Consistent marginals for the spin-1 Heisenberg trimerized chain

Each cell n ∈ ℤ has spins aₙ, bₙ and cₙ of length 1 (ħ = 1), and

H = Σₙ [aₙ·bₙ + bₙ·cₙ − 0.5 cₙ·aₙ₊₁].

Bound the ground-state energy per cell, e, by requiring a cluster's density matrix to look translation invariant.

Gaps and percentages come from the printed, rounded numbers, unless stated otherwise.

On the consecutive sites b₁, c₁, a₂, b₂, c₂, a₃ (written b₁…a₃), sharing each term equally among its copies gives

K = a₂·b₂ + (1/2) (b₁·c₁ + b₂·c₂) − (1/4) (c₁·a₂ + c₂·a₃),

whose translates add up to H. The lowest sectors of K begin at −3.257 for total spin 1 (36 multiplets), −3.617 for 2 (40) and −3.162 for 3 (29). So e ≥ −3.617 (bounds are verified and rounded outwards). Averaged over translations, the true state has the same reduced density matrix (marginal) on b₁c₁a₂ and b₂c₂a₃, and minimizing ⟨K⟩ under that condition raises the bound to −3.353. To see what matters, each row below requires one more operator to have the same mean on all its copies in the cluster. Each was picked for its gain and simplicity, from up to 13 tried at that step.

operator | copies' means in the previous optimal density matrix | e ≥ | part of the full gain so far | lost if only this row is dropped (from unrounded values)
bₙ·cₙ | −1.93, −1.12 | −3.397 | 83% | 53%
bₙ·aₙ₊₁ | −1.04, −0.68 | −3.382 | 89% | 16%
cₙ·aₙ₊₁ | 0.77, 0.87 | −3.355 | 99% | 10%

The multipliers of these conditions add terms that cancel between translates. Rounded, they give the certificate

K′ = a₂·b₂ + 0.2 b₁·c₁ + 0.8 b₂·c₂ − 0.6 c₁·a₂ + 0.1 c₂·a₃ − 0.2 b₁·a₂ + 0.2 b₂·a₃.

The lowest sectors of K′ begin at −3.311 for total spin 1, −3.3584 for 2 and −3.356 for 3. So e ≥ −3.359. The last row's −3.355 uses the multipliers before rounding, and the full −3.353 uses all the conditions, in separate certificates.

Matrix-product states of bond dimension χ give e ≤ −3.260 (χ = 2), −3.3407 (χ = 4) and −3.3415 (χ = 8 to 32). The best product state found has −2.5000, so the correlation energy is about 0.8415. The table's three lower bounds impose no condition, equal means for the terms of H, and equal marginals. The gap from the third to −3.3415 is given relative to the correlation energy.

best cluster tried of each length | states | no condition | terms of H | marginals | gap | time
a₁…a₂ | 81 | −3.415 | −3.415 | −3.415 | 8.7% | 0.1 s
c₁…a₃ | 243 | −3.399 | −3.399 | −3.399 | 6.8% | 0.06 s
b₁…a₃ | 729 | −3.617 | −3.397 | −3.353 | 1.4% | 0.1 s
a₁…a₃ | 2187 | −3.379 | −3.364 | −3.3447 | 0.38% | 1 s
a₁…b₃ | 6561 | −3.470 | −3.363 | −3.3433 | 0.21% | 10 s

Hence −3.3433 ≤ e ≤ −3.3415. The lower bound comes from the marginals on a₁…b₃, by a separate certificate that is not printed. On a₁…b₃, operators outside H close 92% of the gap left at −3.363.

uncertified mean | optimum on 6 spins | on 8 | trial state
aₙ·bₙ | −1.479 | −1.478 | −1.478
bₙ·cₙ | −1.475 | −1.476 | −1.478
cₙ·aₙ₊₁ | 0.797 | 0.778 | 0.772
bₙ·aₙ₊₁ | −0.711 | −0.678 | −0.666

With coefficient g on O = cₙ·aₙ₊₁, equal marginals within a₁…b₃ and freshly optimized trial states with χ ≤ 16 give:

g | e ≥ | e ≤ | product state | gap | ⟨O⟩ at the optimum | in the trial state
−0.25 | −3.15839 | −3.15799 | −2.25000 | 0.044% | 0.695 | 0.691
−0.5 | −3.3433 | −3.3415 | −2.5000 | 0.21% | 0.778 | 0.772
−0.75 | −3.5451 | −3.5416 | −2.7500 | 0.44% | 0.832 | 0.825
−1 | −3.7580 | −3.7528 | −3.0000 | 0.69% | 0.869 | 0.862
−1.5 | −4.2046 | −4.1966 | −3.5000 | 1.1% | 0.913 | 0.908